Free energy of a mixed-spin Heisenberg cluster of six sites

Quantum spins a of size 3/2 and b, c, d, e, f of size 1/2 have H = ΣJ S·S′ = a·b + a·c + a·d + a·f − 2 (b·c + b·d + c·d + e·f). With ħ and Boltzmann's constant 1, bound F = −T ln Z at T = 1.

Bounds are rounded outwards (lower ones down, upper ones up), and the gaps between them come from the printed numbers.

There are 4 × 2⁵ = 128 states. With X = S(S + 1) = 15/4 and 3/4, the means mₙ of Hⁿ over them are m₁ = 0, m₂ = ΣJ²XX′/3 = (4×(3/4)×(15/4) + 4×4×(3/4)²)/3 = 27/4 and, with four triangles, abc, abd, acd and bcd, m₃ = (2/3)ΣΠ(JX) − ΣJ³XX′/6 = (2/3)(−3×135/32 − 27/8) − (−27/4)/6 = −153/16. Exact integer traces give the next ones as 3873/32, −12315/32, 402999/128, −3639153/256.

Adding angular momenta, a·(b + c + d + f) ≥ −9/2, −2 c·(b + d) ≥ −1, −2 b·d ≥ −1/2 and −2 e·f ≥ −1/2, so H ≥ −13/2. Likewise a·(b + c + d + f) ≤ 3, −2 (b·c + b·d + c·d) ≤ 3/2 and −2 e·f ≤ 3/2, so H ≤ 6.

Z/128 is the mean over the spectrum of φ(x) = exp(−x), whose derivatives alternate in sign. A Gauss, Radau or Lobatto rule replaces the spectrum by a few weighted nodes with the same first K moments. It fixes none, one or both of those two ends as nodes, and the others are the roots of an orthogonal polynomial. By Hermite's remainder it overestimates Z if it has a node at −13/2, and otherwise underestimates it.
K = 2: Radau gives (27/196) φ(−13/2) + (169/196) φ(27/26) ≈ 91.63 + 0.31, so F ≥ −9.374.
   Radau gives (16/19) φ(−9/8) + (3/19) φ(6) ≈ 2.594 + 0.0004, so F ≤ −5.805.
K = 3: Lobatto gives 0.09446 φ(−13/2) + 0.8297 φ(33/172) + (631/8325) φ(6) ≈ 62.83 + 0.68 + 0.0002, so F ≥ −9.004.
   Gauss, from the roots of 12x² + 17x − 81, gives 0.3685 φ(−3.401) + 0.6315 φ(1.985) ≈ 11.05 + 0.09, so F ≤ −7.262.
K = 4: Radau, from the roots of 15144x² − 12892x − 66555, gives 0.05428 φ(−13/2) + 0.4845 φ(−1.714) + 0.4612 φ(2.565) ≈ 36.10 + 2.69 + 0.04, so F ≥ −8.512.
   Radau, from the roots of 7248x² + 20836x − 37035, gives 0.2620 φ(−4.116) + 0.7039 φ(1.241) + 0.03407 φ(6) ≈ 16.064 + 0.203 + 8×10⁻⁵, so F ≤ −7.641.
K = 5: Lobatto, from the roots of 535036x² + 281852x − 2492845, gives 0.04344 φ(−13/2) + 0.3720 φ(−2.438) + 0.5670 φ(1.911) + 0.01758 φ(6) ≈ 28.89 + 4.26 + 0.08 + 4×10⁻⁵, so F ≥ −8.356.
   Gauss, from the roots of x³ + 2.40361x² − 14.5254x − 6.66186, gives 0.14598 φ(−5.0287) + 0.5378 φ(−0.4332) + 0.3162 φ(3.058) ≈ 22.30 + 0.83 + 0.01, so F ≤ −7.993.
K = 6: Radau, from the roots of x³ − 0.22942x² − 12.284x + 4.9098, gives 0.03107 φ(−13/2) + 0.2152 φ(−3.582) + 0.5310 φ(0.4020) + 0.2227 φ(3.410) ≈ 20.67 + 7.74 + 0.36 + 0.01, so F ≥ −8.212.
   Radau, from the roots of x³ + 3.9490x² − 10.083x − 14.558, gives 0.11493 φ(−5.3285) + 0.4508 φ(−1.101) + 0.4253 φ(2.481) + 0.008954 φ(6) ≈ 23.69 + 1.36 + 0.04 + 2×10⁻⁵, so F ≤ −8.074.

Twenty traces took <0.01 s. Gaps are relative to −T ln 128 − F, which is 3.31 at the last row's midpoint, and some odd K are skipped.
K | F ≥ | F ≤ | gap
6 | −8.212 | −8.074 | 4.2%
7 | −8.183 | −8.137 | 1.4%
8 | −8.162 | −8.148 | 0.42%
9 | −8.1593 | −8.1559 | 0.10%
10 | −8.15761 | −8.15677 | 0.025%
12 | −8.157364 | −8.157339 | 0.00076%
14 | −8.15735272 | −8.15735222 | 1.5×10⁻⁵%
For the lower bound at K = 6, the bond-by-bond floor −7 gives −8.256, and the floor −6.38 from a certified diagonalization gives −8.201.

The susceptibility has χT = tr M²e^(−H/T)/Z, with M = ΣSᶻ. The same rules bound that trace, on the spectrum weighted by M², and it is divided by the opposite bound on Z. The mean of M² over all states is ΣX/3 = 5/2, that of M²H is (2/9)ΣJXX′ = 3/2, and higher powers of H give 103/8, 39/32, 10595/64, −28233/128. With K = 12:
T | F ≥ | F ≤ | χT ≥ | χT ≤
4 | −20.333 | −20.332 | 2.027 | 2.028
2 | −11.586 | −11.585 | 1.530 | 1.531
1 | −8.158 | −8.157 | 0.992 | 0.993
1/2 | −7.028 | −7.024 | 0.70 | 0.72
1/4 | −6.69 | −6.64 | 0.54 | 0.80